# Second-order perturbation theory made rigorous with dressed annihilators: one O–H σ bond and two lone pairs of nitric acid with its N–O1–H angle at 100°

Nitric acid (HNO₃, SMILES O[N+](=O)[O-], with its heavy atoms numbered from the left), with its N–O1–H angle set to 100°. Bond lengths in Å: O1–H 0.97. We keep 6 electrons in 4 localized RHF/6-31G* orbitals, and freeze the other 26. Filled in the mean field: 1 = σ(O1–H), 2 = sp(O1), 3 = p(O1). Empty: 4 = σ*(O1–H).

H = Σ h_pq E_pq + ½ Σ (pq|rs) (E_pq E_rs − δ_qr E_ps), where E_pq = a†_p↑ a_q↑ + a†_p↓ a_q↓. It is defined by these rounded integrals, in units of 10 millihartree, with h_pq = h_qp and (pq|rs) = (qp|rs) = (rs|pq). Any others are zero.
h11 = −435, h22 = −429, h33 = −395, h44 = −280, h12 = −33, h14 = −70, h24 = −1
(11|11) = 87, (11|22) = 59, (11|33) = 65, (11|44) = 71, (22|22) = 90, (22|33) = 71, (22|44) = 51, (33|33) = 75, (33|44) = 54, (44|44) = 67
(12|12) = 3, (13|13) = 6, (14|14) = 18, (23|23) = 10, (24|24) = 4, (34|34) = 2
(11|12) = 3, (11|14) = 10, (11|24) = 5, (22|12) = 2, (22|14) = 16, (22|24) = −4, (33|12) = 3, (33|14) = 16, (44|12) = 1, (44|14) = 1, (44|24) = 4
(12|14) = 3, (12|24) = 2, (13|23) = 4, (13|34) = 3, (14|24) = −2, (23|34) = 2

Proved bounds are rounded outwards, and the gaps between them come from the printed numbers. Means, estimates and other approximate numbers below are rounded one at a time, so a list of them can miss its exact total in the last digit, and one that shows as zero may just be small.

The aim is to bound the lowest energy E of 6 electrons from below. The plan, which follows Hastings, is to square operators that annihilate the ground state to first order in the repulsion. Write E12 for E_pq with p = 1 and q = 2, n1 = E11, T12 = E12 + E21, a1 = a_1↑ and |A|² = A†A.

## Normal order about the mean field

The mean-field determinant Φ = |2220⟩ has the energy −1524, which is worked out below. Let i and j run over its filled orbitals and a and b over its empty ones, and count holes and excited electrons by x1 = 2 − n1, x2 = 2 − n2, x3 = 2 − n3 and x4 = n4. Then
H = −1524 + F + V + V† + W,
where V = ½ Σ (ia|jb) E_ai E_bj excites two electrons:
V = 9 E41² − 2 E41E42 + 2 E42² + E43²
W is the rest of the repulsion, written with operators X_pq (p ≤ q) that give zero on Φ: the de-excitations E_ia, the T_ij and T_ab, and δn_p, which is n_p less its value in Φ. It is Σ (pq|rs) X_pq† X_rs, with a factor ½ on each term in which neither X is a de-excitation. That leaves a one-electron operator F. It is the Fock operator, measured from Φ,
109 x1 + 92 x2 + 64 x3 + 48 x4 − 26 T12 − T14
less the self-repulsion that W gives to a single hole or excited electron, which is ½ Σ_k (ik|kj) or ½ Σ_c (ac|cb), summed over the orbitals on its own side:
F = 61 x1 + 40.5 x2 + 18.5 x3 + 14.5 x4 − 21.5 T12 − T14

## A trial state

H is small enough to diagonalize numerically, so we use the ground state and its energy to choose a short trial state, allowing up to seven configurations and 26 determinants in all. For an upper bound, mix these configurations, where |↑↓22⟩ means a†_1↑ a†_2↓ a†_3↑ a†_3↓ a†_4↑ a†_4↓ acting on the vacuum, and so on:
φ1 = |2220⟩
φ2 = |0222⟩
φ3 = |↑↓22⟩ − |↓↑22⟩
φ4 = |2022⟩
The determinant |2220⟩ has the energy −2·435 − 2·429 − 2·395 + 87 + 90 + 75 + 4·59 + 4·65 + 4·71 − 2·3 − 2·6 − 2·10 = −1524. By the Slater–Condon rules, the lower triangle of ⟨φi|H + 1524|φj⟩ is
φ1: 0
φ2: 18, 220
φ3: 4, −50, 408
φ4: 4, 3, −48, 241
Take ψ = 50 φ1 − 4 φ2 − φ3 − φ4. Then ⟨ψ|H + 1524|ψ⟩ = −4303 and ⟨ψ|ψ⟩ = 2519, so E ≤ −1524 − 4303/2519 ≤ −1525.70.

For comparison, second-order perturbation theory lowers the energy by Σ (ia|jb)(2 (ia|jb) − (ib|ja))/(ε_a + ε_b − ε_i − ε_j). With the diagonal of the Fock matrix as ε, and one term for each set of orbitals, that is 324/314 + 8/297 + 16/280 + 4/224 ≈ 1.13. It is an estimate, and not a bound in either direction.

## Dropping the rest of the repulsion

W gives zero on Φ, so dropping it costs nothing at first order. But it has to be nonnegative, and the factor ½, or the rounding of the integrals, can spoil that. Here T13² has the coefficient 3, |E34|² has 2 and each of their cross terms 3, whose square is more than the product. Add a little of some |X|², and pay for that out of F, using |E_ia|² ≤ x_i + x_a, δn_p² ≤ 2 x_p, and T_pq² ≤ 2 x_p + 2 x_q for two filled or two empty orbitals. Where W has some to spare, it can give to F instead, because an integer q has q² ≥ ±q. We tune these amounts numerically for the best bound, together with the weights of the squares in the next section.

Since the δn add up to zero, δn4 can be eliminated, and an exact Cholesky factorization of the coefficients then shows that
W + 3.5 δn3² + 1.7 δn4² + 1.3 T12² + 1.4|E24|² + 1.1|E34|² − 5.8 δn2² − 2(δn1 + δn4)² ≥ 0.
Use (δn1 + δn4)² ≥ −x1 + x4. The terms after W are at most 4.6 x1 − 1.8 x2 + 8.1 x3 + 3.9 x4, which comes out of F.

## Dressing the annihilators

To first order the ground state is (1 − ½ Σ t_iajb E_ai E_bj) Φ, for some amplitudes t. To that order it is annihilated by a_a + θ_a and by a_i† + θ_i, where
θ_a = Σ t_iajb a_i E_bj (summed over i, j, b) and θ_i = −Σ t_iajb a_a† E_bj (summed over a, j, b).
Square each of these with a weight w_p, and add its partner w_p |θ_p†|², and the same for spin down. The squares contain w_p x_p, which comes out of F. Their cross terms add up to exactly V + V† if
t_iajb = (ia|jb)/(w_i + w_a + w_j + w_b).
What remains is the anticommutator w_p (θ†θ + θθ†), in which the partner has cancelled the terms with six fermion operators. To bound it, expand θ = Σ c_m m, where each m is a different product of three operators that create holes or excited electrons. Each m†m + mm† is at most 1. If m and m′ have no factor in common, m† anticommutes with m′. If they share one or two factors, their cross terms are at most ½ |c c′| or |c c′| times the number of holes and excited electrons in the spin orbitals that they don't share.

The constants add up to the second-order formula with w_a in place of ε_a and −w_i in place of ε_i, so the weights should be as large as F allows. Its coefficients of x, after paying for W, are (56.4, 42.3, 10.4, 10.6). There are as many holes as excited electrons, so a chemical potential can move any amount from one side to the other. Only the sums w_i + w_a matter, and the tightest limit is about w3 + w4 ≤ 21. It can be worth exceeding a limit, but then the leftover one-electron operator goes negative, and that is paid for below. To avoid that, some must also be kept back for the cross terms, and a term b T_pq between two filled or two empty orbitals needs the amounts kept back from them to have a product of about b² or more. We alternate between tuning and adjusting what is kept back for the cross terms, and stop after three adjustments. Tuning the weights numerically, together with the changes to W, gives
w1 = 39, w2 = 8.8, w3 = 12, w4 = 8.8
The second-order formula then gives 324/95.6 + 8/65.4 + 16/35.2 + 4/41.6 ≈ 4.06.
With Σ for the sum over the two spins, and rounding up,
θ1 = −(18/95.6) a4†E41 + (2/65.4) a4†E42
39 Σ (θ1†θ1 + θ1θ1†) ≤ 2.84 + 0.23 x1 + 0.23 x2
θ2 = (2/65.4) a4†E41 − (4/35.2) a4†E42
8.8 Σ (θ2†θ2 + θ2θ2†) ≤ 0.25 + 0.04 x1 + 0.04 x2
θ3 = −(2/41.6) a4†E43
12 Σ (θ3†θ3 + θ3θ3†) ≤ 0.06
θ4 = (18/95.6) a1E41 − (2/65.4) a1E42 − (2/65.4) a2E41 + (4/35.2) a2E42 + (2/41.6) a3E43
8.8 Σ (θ4†θ4 + θ4θ4†) ≤ 0.93 + 0.46 x1 + 0.43 x2 + 0.16 x3

Subtracting all this leaves the one-electron operator
16.67 x1 + 32.8 x2 − 1.76 x3 + 1.8 x4 − 21.5 T12 − T14
It is zero in Φ. Filling the lowest eigenvectors of its matrix, with their eigenvalues bounded in exact arithmetic, shows that it is never below −0.38. Hence
E ≥ −1524 − 2.84 − 0.25 − 0.06 − 0.93 − 0.38 = −1528.46

The lower bound is at most 2.76 below the upper bound. Evaluating each nonnegative part in ψ shows where that slack lies.

| part | slack |
| --- | --- |
| the squares of the dressed operators | 1.53 |
| their partners | 0.03 |
| the bounds on the anticommutators | 0.03 |
| the dropped W, and the bounds on the terms added to it | 0.65 |
| the leftover one-electron operator | 0.51 |
| rounding of the total and of the rows above | 0.01 |

We also tried keeping parts of |E14|² and |E24|² back from W and dressing them too, but tuning showed that little or nothing is worth keeping, so we stay with the simpler proof. For such a try we roughly estimate each de-excitation's gain, and take up to four, in the order of their orbitals, from those whose estimates are over 8% of the largest.

## Result

So −1528.46 ≤ E ≤ −1525.70 is proved for this Hamiltonian. The window is 2.76 wide (about 28 millihartree), against the 1.7 by which the upper bound lies below the mean-field determinant. Diagonalizing in floating point gives E ≈ −1525.73, which isn't part of the proof.

# The same method for one O–H σ bond and two lone pairs of nitric acid with its N–O1–H angle at 160°

Nitric acid (HNO₃, SMILES O[N+](=O)[O-], with its heavy atoms numbered from the left), with its N–O1–H angle set to 160°. Bond lengths in Å: O1–H 0.97. We keep 6 electrons in 4 localized RHF/6-31G* orbitals, and freeze the other 26. Filled in the mean field: 1 = σ(O1–H), 2 = sp(O1), 3 = p(O1). Empty: 4 = σ*(O1–H).

H = Σ h_pq E_pq + ½ Σ (pq|rs) (E_pq E_rs − δ_qr E_ps), where E_pq = a†_p↑ a_q↑ + a†_p↓ a_q↓. It is defined by these rounded integrals, in units of 10 millihartree, with h_pq = h_qp and (pq|rs) = (qp|rs) = (rs|pq). Any others are zero.
h11 = −457, h22 = −402, h33 = −388, h44 = −275, h12 = −24, h14 = −64
(11|11) = 83, (11|22) = 65, (11|33) = 68, (11|44) = 66, (22|22) = 83, (22|33) = 68, (22|44) = 52, (33|33) = 73, (33|44) = 52, (44|44) = 68
(12|12) = 7, (13|13) = 10, (14|14) = 14, (23|23) = 5, (24|24) = 2, (34|34) = 2
(11|12) = −3, (11|14) = 14, (22|12) = 7, (22|14) = 14, (22|24) = 1, (33|12) = 2, (33|14) = 14, (44|14) = 2, (44|24) = 2
(12|24) = 3, (13|23) = 3, (13|34) = 4, (14|24) = −1, (23|34) = 1

The aim is to bound the lowest energy E of 6 electrons from below.

## Normal order about the mean field

The mean-field determinant Φ = |2220⟩ has the energy −1495, which is worked out below. Let i and j run over its filled orbitals and a and b over its empty ones, and count holes and excited electrons by x1 = 2 − n1, x2 = 2 − n2, x3 = 2 − n3 and x4 = n4. Then
H = −1495 + F + V + V† + W,
where V = ½ Σ (ia|jb) E_ai E_bj excites two electrons:
V = 7 E41² − E41E42 + E42² + E43²
W is the rest of the repulsion, written with operators X_pq (p ≤ q) that give zero on Φ: the de-excitations E_ia, the T_ij and T_ab, and δn_p, which is n_p less its value in Φ. That leaves a one-electron operator F. It is the Fock operator, measured from Φ,
125 x1 + 65 x2 + 58 x3 + 47 x4 − 19 T12 − T14
less the self-repulsion that W gives to a single hole or excited electron, which is ½ Σ_k (ik|kj) or ½ Σ_c (ac|cb), summed over the orbitals on its own side:
F = 75 x1 + 17.5 x2 + 14 x3 + 13 x4 − 15.5 T12 − T14

## A trial state

H is small enough to diagonalize numerically, so we use the ground state and its energy to choose a short trial state, allowing up to seven configurations and 26 determinants in all. For an upper bound, mix these configurations, where |↑↓22⟩ means a†_1↑ a†_2↓ a†_3↑ a†_3↓ a†_4↑ a†_4↓ acting on the vacuum, and so on:
φ1 = |2220⟩
φ2 = |0222⟩
φ3 = |↑↓22⟩ − |↓↑22⟩
The determinant |2220⟩ has the energy −2·457 − 2·402 − 2·388 + 83 + 83 + 73 + 4·65 + 4·68 + 4·68 − 2·7 − 2·10 − 2·5 = −1495. By the Slater–Condon rules, the lower triangle of ⟨φi|H + 1495|φj⟩ is
φ1: 0
φ2: 14, 259
φ3: 2, −30, 408
Take ψ = 100 φ1 − 5 φ2 − φ3. Then ⟨ψ|H + 1495|ψ⟩ = −7817 and ⟨ψ|ψ⟩ = 10027, so E ≤ −1495 − 7817/10027 ≤ −1495.77.

For comparison, second-order perturbation theory lowers the energy by Σ (ia|jb)(2 (ia|jb) − (ib|ja))/(ε_a + ε_b − ε_i − ε_j). With the diagonal of the Fock matrix as ε, and one term for each set of orbitals, that is 196/344 + 2/284 + 4/224 + 4/210 ≈ 0.61.

## Dropping the rest of the repulsion

W gives zero on Φ, so dropping it costs nothing at first order. But it has to be nonnegative, and the factor ½, or the rounding of the integrals, can spoil that. Here T13² has the coefficient 5, |E34|² has 2 and each of their cross terms 4, whose square is more than the product. Add a little of some |X|², and pay for that out of F, using |E_ia|² ≤ x_i + x_a, δn_p² ≤ 2 x_p, and T_pq² ≤ 2 x_p + 2 x_q for two filled or two empty orbitals. Where W has some to spare, it can give to F instead, because an integer q has q² ≥ ±q.

Since the δn add up to zero, δn4 can be eliminated, and an exact Cholesky factorization of the coefficients then shows that
W + 0.3 δn1² + 1.3 δn4² + 0.3 T12² + 2|E24|² + 1.3|E34|² − 2.7 δn2² − 1.7 δn3² − 2.8(δn1 + δn4)² ≥ 0.
Use (δn1 + δn4)² ≥ −x1 + x4. The terms after W are at most 4 x1 − 0.1 x2 − 0.4 x3 + 3.1 x4, which comes out of F.

## Dressing the annihilators

The constants add up to the second-order formula with w_a in place of ε_a and −w_i in place of ε_i, so the weights should be as large as F allows. Its coefficients of x, after paying for W, are (71, 17.6, 14.4, 9.9). Only the sums w_i + w_a matter, and the tightest limit is about w3 + w4 ≤ 24.3. It can be worth exceeding a limit, but then the leftover one-electron operator goes negative, and that is paid for below. Tuning the weights numerically, together with the changes to W, gives
w1 = 54, w2 = 4.8, w3 = 19, w4 = 4.8
The second-order formula then gives 196/117.6 + 2/68.4 + 4/19.2 + 4/47.6 ≈ 1.99.
With Σ for the sum over the two spins, and rounding up,
θ1 = −(14/117.6) a4†E41 + (1/68.4) a4†E42
54 Σ (θ1†θ1 + θ1θ1†) ≤ 1.56 + 0.1 x1 + 0.1 x2
θ2 = (1/68.4) a4†E41 − (2/19.2) a4†E42
4.8 Σ (θ2†θ2 + θ2θ2†) ≤ 0.11 + 0.01 x1 + 0.01 x2
θ3 = −(2/47.6) a4†E43
19 Σ (θ3†θ3 + θ3θ3†) ≤ 0.07
θ4 = (14/117.6) a1E41 − (1/68.4) a1E42 − (1/68.4) a2E41 + (2/19.2) a2E42 + (2/47.6) a3E43
4.8 Σ (θ4†θ4 + θ4θ4†) ≤ 0.27 + 0.12 x1 + 0.12 x2 + 0.06 x3

Subtracting all this leaves the one-electron operator
16.77 x1 + 12.57 x2 − 4.66 x3 + 5.1 x4 − 15.5 T12 − T14
It is zero in Φ. Filling the lowest eigenvectors of its matrix, with their eigenvalues bounded in exact arithmetic, shows that it is never below −0.24. Hence
E ≥ −1495 − 1.56 − 0.11 − 0.07 − 0.27 − 0.24 = −1497.25

The lower bound is at most 1.48 below the upper bound.

| part | slack |
| --- | --- |
| the squares of the dressed operators | 0.85 |
| their partners | 0.00 |
| the bounds on the anticommutators | 0.02 |
| the dropped W, and the bounds on the terms added to it | 0.26 |
| the leftover one-electron operator | 0.33 |
| rounding of the total and of the rows above | 0.02 |

We also tried keeping parts of |E14|² and |E24|² back from W and dressing them too, but tuning showed that little or nothing is worth keeping, so we stay with the simpler proof.

## Result

So −1497.25 ≤ E ≤ −1495.77 is proved for this Hamiltonian. The window is 1.48 wide (about 15 millihartree), against the 0.77 by which the upper bound lies below the mean-field determinant. Diagonalizing in floating point gives E ≈ −1495.83, which isn't part of the proof.

# The same method for one O–H σ bond and two lone pairs of nitric acid with its N–O1–H angle at 180°

Nitric acid (HNO₃, SMILES O[N+](=O)[O-], with its heavy atoms numbered from the left), with its N–O1–H angle set to 180°. It lies in the xy plane. Bond lengths in Å: O1–H 0.97. We keep 6 electrons in 4 localized RHF/6-31G* orbitals, and freeze the other 26. Filled in the mean field: 1 = σ(O1–H), 2 = p(O1), 3 = pz(O1). Empty: 4 = σ*(O1–H).

H = Σ h_pq E_pq + ½ Σ (pq|rs) (E_pq E_rs − δ_qr E_ps), where E_pq = a†_p↑ a_q↑ + a†_p↓ a_q↓. It is defined by these rounded integrals, in units of 10 millihartree, with h_pq = h_qp and (pq|rs) = (qp|rs) = (rs|pq). Any others are zero.
h11 = −465, h22 = −394, h33 = −386, h44 = −272, h14 = −61
(11|11) = 79, (11|22) = 71, (11|33) = 69, (11|44) = 64, (22|22) = 77, (22|33) = 67, (22|44) = 53, (33|33) = 73, (33|44) = 51, (44|44) = 68
(12|12) = 12, (13|13) = 12, (14|14) = 12, (23|23) = 4, (24|24) = 2, (34|34) = 2
(11|14) = 13, (22|14) = 14, (33|14) = 13, (44|14) = 2
(12|24) = 4, (13|34) = 4

The aim is to bound the lowest energy E of 6 electrons from below.

## Normal order about the mean field

The mean-field determinant Φ = |2220⟩ has the energy −1489, which is worked out below. Let i and j run over its filled orbitals and a and b over its empty ones, and count holes and excited electrons by x1 = 2 − n1, x2 = 2 − n2, x3 = 2 − n3 and x4 = n4. Then
H = −1489 + F + V + V† + W,
where V = ½ Σ (ia|jb) E_ai E_bj excites two electrons:
V = 6 E41² + E42² + E43²
W is the rest of the repulsion, written with operators X_pq (p ≤ q) that give zero on Φ: the de-excitations E_ia, the T_ij and T_ab, and δn_p, which is n_p less its value in Φ. That leaves a one-electron operator F. It is the Fock operator, measured from Φ,
130 x1 + 57 x2 + 57 x3 + 48 x4 − 2 T14
less the self-repulsion that W gives to a single hole or excited electron, which is ½ Σ_k (ik|kj) or ½ Σ_c (ac|cb), summed over the orbitals on its own side:
F = 78.5 x1 + 10.5 x2 + 12.5 x3 + 14 x4 − 2 T14

## A trial state

H is small enough to diagonalize numerically, so we use the ground state and its energy to choose a short trial state, allowing up to seven configurations and 26 determinants in all. For an upper bound, mix these configurations, where |↑22↓⟩ means a†_1↑ a†_2↑ a†_2↓ a†_3↑ a†_3↓ a†_4↓ acting on the vacuum, and so on:
φ1 = |2220⟩
φ2 = |0222⟩
φ3 = |↑22↓⟩ − |↓22↑⟩
The determinant |2220⟩ has the energy −2·465 − 2·394 − 2·386 + 79 + 77 + 73 + 4·71 + 4·69 + 4·67 − 2·12 − 2·12 − 2·4 = −1489. By the Slater–Condon rules, the lower triangle of ⟨φi|H + 1489|φj⟩ is
φ1: 0
φ2: 12, 271
φ3: −4, −26, 276
Take ψ = 100 φ1 − 4 φ2 + φ3. Then ⟨ψ|H + 1489|ψ⟩ = −5580 and ⟨ψ|ψ⟩ = 10018, so E ≤ −1489 − 5580/10018 ≤ −1489.55.

For comparison, second-order perturbation theory lowers the energy by Σ (ia|jb)(2 (ia|jb) − (ib|ja))/(ε_a + ε_b − ε_i − ε_j). With the diagonal of the Fock matrix as ε, and one term for each set of orbitals, that is 144/356 + 4/210 + 4/210 ≈ 0.44.

## Dropping the rest of the repulsion

W gives zero on Φ, so dropping it costs nothing at first order. But it has to be nonnegative, and the factor ½, or the rounding of the integrals, can spoil that. Here T12² has the coefficient 6, |E24|² has 2 and each of their cross terms 4, whose square is more than the product. Add a little of some |X|², and pay for that out of F, using |E_ia|² ≤ x_i + x_a, δn_p² ≤ 2 x_p, and T_pq² ≤ 2 x_p + 2 x_q for two filled or two empty orbitals. Where W has some to spare, it can give to F instead, because an integer q has q² ≥ ±q.

Since the δn add up to zero, δn4 can be eliminated, and an exact Cholesky factorization of the coefficients then shows that
W + 0.9 δn1² + 0.7|E24|² + 0.7|E34|² − 2 δn2² − 0.1 δn4² − 5.1(δn1 + δn4)² ≥ 0.
Use (δn1 + δn4)² ≥ −x1 + x4. The terms after W are at most 6.9 x1 − 1.3 x2 + 0.7 x3 − 3.8 x4, which comes out of F.

## Dressing the annihilators

The constants add up to the second-order formula with w_a in place of ε_a and −w_i in place of ε_i, so the weights should be as large as F allows. Its coefficients of x, after paying for W, are (71.6, 11.8, 11.8, 17.8). Only the sums w_i + w_a matter, and the tightest limit is about w2 + w4 ≤ 29.6. It can be worth exceeding a limit, but then the leftover one-electron operator goes negative, and that is paid for below. Tuning the weights numerically, together with the changes to W, gives
w1 = 52, w2 = 14, w3 = 14, w4 = 14
The second-order formula then gives 144/132 + 4/56 + 4/56 ≈ 1.23.
With Σ for the sum over the two spins, and rounding up,
θ1 = −(12/132) a4†E41
52 Σ (θ1†θ1 + θ1θ1†) ≤ 0.86
θ2 = −(2/56) a4†E42
14 Σ (θ2†θ2 + θ2θ2†) ≤ 0.04
θ3 = −(2/56) a4†E43
14 Σ (θ3†θ3 + θ3θ3†) ≤ 0.04
θ4 = (12/132) a1E41 + (2/56) a2E42 + (2/56) a3E43
14 Σ (θ4†θ4 + θ4θ4†) ≤ 0.31 + 0.1 x1 + 0.07 x2 + 0.07 x3

Subtracting all this leaves the one-electron operator
19.5 x1 − 2.27 x2 − 2.27 x3 + 3.8 x4 − 2 T14
It is zero in Φ. Filling the lowest eigenvectors of its matrix, with their eigenvalues bounded in exact arithmetic, shows that it is never below −0.35. Hence
E ≥ −1489 − 0.86 − 0.04 − 0.04 − 0.31 − 0.35 = −1490.6

The lower bound is at most 1.05 below the upper bound.

| part | slack |
| --- | --- |
| the squares of the dressed operators | 0.50 |
| their partners | 0.00 |
| the bounds on the anticommutators | 0.02 |
| the dropped W, and the bounds on the terms added to it | 0.17 |
| the leftover one-electron operator | 0.35 |
| rounding of the total and of the rows above | 0.01 |

We also tried keeping part of |E14|² back from W and dressing it too, but that didn't raise the bound, so we stay with the simpler proof.

## Result

So −1490.60 ≤ E ≤ −1489.55 is proved for this Hamiltonian. The window is 1.05 wide (about 11 millihartree), against the 0.55 by which the upper bound lies below the mean-field determinant. Diagonalizing in floating point gives E ≈ −1489.59, which isn't part of the proof.